Exactly solvable pieces for the spin-3/2 Heisenberg model on an eight-coordinated trigonal net, J = (1, 1/2)

Spins 3/2 sit on an infinite eight-coordinated trigonal net. Its 3D cell has three sites (A1 to A3), and A2(0,−1,1) is A2 shifted by (0,−1,1) cells. Each cell's twelve bonds form two symmetry classes:
class 1, J₁ = 1: A1–A2, A1–A2(0,−1,1), A1–A3, A1–A3(1,−1,0), A2–A3, A2–A3(1,0,−1) (making sheets)
class 2, J₂ = 1/2: A1–A1(1,0,0), A1–A1(0,0,1), A2–A2(1,0,0), A2–A2(0,1,0), A3–A3(0,1,0), A3–A3(0,0,1) (making sheets)
H = Σ J Sᵢ·Sⱼ counts each bond once, with ħ = 1. Bound the ground-state energy per site, e.

Decimal bounds are rounded outwards (lower ones down, upper ones up). Gaps and percentages come from the printed numbers.

Let cₖ be the mean of ⟨S·S⟩ over class k. The classes have 2 and 2 bonds per site, so e = 2c₁ + c₂. An operator inequality on a small piece, averaged over its symmetry copies, constrains c₁ and c₂ in any state. Minimizing e under such constraints gives a lower bound. A piece's sites are numbered as listed, and a sum of spins shares its letter with its quantum number.

Single bonds allow −15/4 ≤ c₁, c₂ ≤ 9/4, so e ≥ −45/4, with the optimum c = (−15/4, −15/4).

Stars.
(a) On the four-arm star {A1, A2, A3, A2(0,−1,1), A3(1,−1,0)}, K = S₂+S₃+S₄+S₅ and T = S₁+K give S₁·K = (1/2)T(T+1) − (1/2)K(K+1) − 15/8, with minimum −21/2 at (K, T) = (6, 9/2) (next −9 at (5, 7/2), then −15/2 at (4, 5/2)). Its four bonds of class 1 give 4c₁ ≥ −21/2, which the last optimum's −15 violates.
(b) On the eight-arm star {A1, A2, A3, A1(1,0,0), A1(−1,0,0), A1(0,0,1), A1(0,0,−1), A2(0,−1,1), A3(1,−1,0)}, K = S₂+…+S₉ and T = S₁+K give S₁·K = (1/2)T(T+1) − (1/2)K(K+1) − 15/8, with minimum −39/2 at (K, T) = (12, 21/2) (next −18 at (11, 19/2), then −33/2 at (10, 17/2)). Its bonds 1–2, 1–3, 1–8, 1–9 (class 1) and 1–4, 1–5, 1–6, 1–7 (class 2) give 4c₁ + 4c₂ ≥ −39/2, which the last optimum's −30 violates.
By (a) and (b), e = (1/4)(4c₁) + (1/4)(4c₁ + 4c₂) ≥ −21/8 − 39/8 = −15/2, now at c = (−21/8, −9/4).

Simplices.
(c) On the triangle {A1, A2, A3}, T = S₁+S₂+S₃ gives S₁·S₂ + S₁·S₃ + S₂·S₃ = (1/2)T(T+1) − 45/8, with minimum −21/4 at T = 1/2 (next −15/4 at 3/2, then −5/4 at 5/2). Its three bonds of class 1 give 3c₁ ≥ −21/4, which the last optimum's −63/8 violates.
The new optimum also rests on a piece of an earlier kind.
(d) The four-arm star {A1, A1(1,0,0), A1(−1,0,0), A1(0,0,1), A1(0,0,−1)} has the levels of (a). Its four bonds of class 2 give 4c₂ ≥ −21/2, which the last optimum's −9 satisfies.
By (d) and (c), e = (1/4)(4c₂) + (2/3)(3c₁) ≥ −21/8 − 7/2 = −49/8, now at c = (−7/4, −21/8).

Complete multipartite pieces gain nothing, as c = (−7/4, −21/8) still satisfies both inequalities kept for these pieces: 2c₁ + 2c₂ ≥ −12, from equal weights on the square {A1, A2(1,0,0), A2, A1(1,0,0)} (opposite corners first); and 4c₂ ≥ −12, from equal weights on the square {A1, A1(1,0,1), A1(1,0,0), A1(0,0,1)} (opposite corners first).

Pieces with weighted inner bonds.
(e) On the bow tie {A1, A2, A3, A2(0,−1,1), A3(1,−1,0)}, K = S₂+S₃, L = S₄+S₅, M = K+L and T = S₁+M give 4S₁·M + 3S₄·S₅ + 3S₂·S₃ = 2T(T+1) − 2M(M+1) + (3/2)L(L+1) + (3/2)K(K+1) − 30, with minimum −69/2 at (K, L, M, T) = (1, 1, 2, 1/2), (1, 2, 3, 3/2) and (2, 2, 4, 5/2) (next −63/2), up to swapping like groups of sites. Its six bonds of class 1, counted with their weights, give 22c₁ ≥ −69/2, which the last optimum's −77/2 violates.
(f) On the 9-site piece {A1, A1(1,0,0), A1(−1,0,0), A1(0,0,1), A1(0,0,−1), A2, A3, A2(0,−1,1), A3(1,−1,0)}, K = S₆+S₇, L = S₈+S₉, M = S₂+S₃+S₄+S₅+K+L and T = S₁+M give 4S₁·M + 3S₈·S₉ + 3S₆·S₇ = 2T(T+1) − 2M(M+1) + (3/2)L(L+1) + (3/2)K(K+1) − 30, with minimum −141/2 at (K, L, M, T) = (1, 1, 8, 13/2), (1, 2, 9, 15/2) and (2, 2, 10, 17/2) (next −135/2), up to swapping like groups of sites. Its bonds 1–6, 1–7, 1–8, 1–9, 6–7, 8–9 (class 1) and 1–2, 1–3, 1–4, 1–5 (class 2), counted with their weights, give 22c₁ + 16c₂ ≥ −141/2, which the last optimum's −161/2 violates.
By (e) and (f), e = (5/176)(22c₁) + (1/16)(22c₁ + 16c₂) ≥ −345/352 − 141/32 = −237/44, now at c = (−69/44, −9/4).

Trial states give upper bounds.
Point the spins in a plane, with A1 at 0°, A2 at 120°, A3 at 240°, and turn them by 180°, 180° and 180° per cell along the three axes. Then c₁ = (9/4)cos 120° and c₂ = (9/4)cos 180°, so e ≤ −9/2 = −4.5.
Put A3 down and A1 and A2 up, reversing with each step along the first, second or third axis. Then 4 of 6 and 6 of 6 bonds are antiparallel, so c = (−3/4, −9/4) and e ≤ −15/4 = −3.75.
On each antiparallel bond, with i up and j down, now apply exp(−2iθ SˣᵢSʸⱼ), and write s = sin θ, u = cos θ. These gates commute, and a partner of spin S shortens a site's mean spin by u^(2S). Summing 2S over a site's partners gives m = 18 (A1, A2) and 24 (A3). With g = uᵐ⁻¹, a gated bond's ⟨S·S⟩ is multiplied by gᵢgⱼ + s(gᵢ + gⱼ), and any other's by u^(2S) for each partner that its ends don't share:
  c₁ = (3/4)u³⁰ − (3/2)u⁴⁰ − (3/2)su¹⁷ − (3/2)su²³
  c₂ = −(3/2)u³⁴ − (3/4)u⁴⁶ − 3su¹⁷ − (3/2)su²³
At s = 0.06, c ≈ (−0.8587, −2.3620) and e ≤ −4.0794.

Each row keeps the pieces above it, except in the last column. Gaps run from the exact fractions above to the −9/2 of the coplanar state, relative to its magnitude.
pieces added | inequalities kept for these pieces (the strongest for each left side) | e ≥ | gap | e ≥ from these and single bonds
single bonds | 4 | −11.2500 | 150% | −11.2500
stars | 7 | −7.5000 | 67% | −7.5000
simplices | 1 | −6.1250 | 36% | −7.2500
complete multipartite pieces | 2 | −6.1250 | 36% | −9.7500
pieces with weighted inner bonds | 18 | −5.3864 | 20% | −5.3864
The last column also rests on:
  for simplices, e = c₂ + (2/3)(3c₁) ≥ −15/4 − 7/2 = −29/4
  for complete multipartite pieces, e = c₁ + (1/2)(2c₁ + 2c₂) ≥ −15/4 − 6 = −39/4
Of the inequalities kept in all rows together, 20 aren't printed above, as no bound in the table needs them.

So −5.3864 ≤ e ≤ −4.5000. The coplanar state, with c = (−9/8, −9/4), leaves slack 39/4 in (e) and 39/4 in (f). Multiplied by 5/176 and 1/16, that is 31% and 69% of the gap of 39/44. With e ≤ −9/2, single bonds and the lettered inequalities force −1.569 ≤ c₁ ≤ −0.937; −2.625 ≤ c₂ ≤ −1.363.

Varying J₂ alone needs no new inequality. The bound is then a broken line:
J₂ | optimal c | e ≥
0 to 8/11 | (−69/44, −9/4) | −69/22 − (9/2)J₂
8/11 to 2 | (−57/44, −21/8) | −57/22 − (21/4)J₂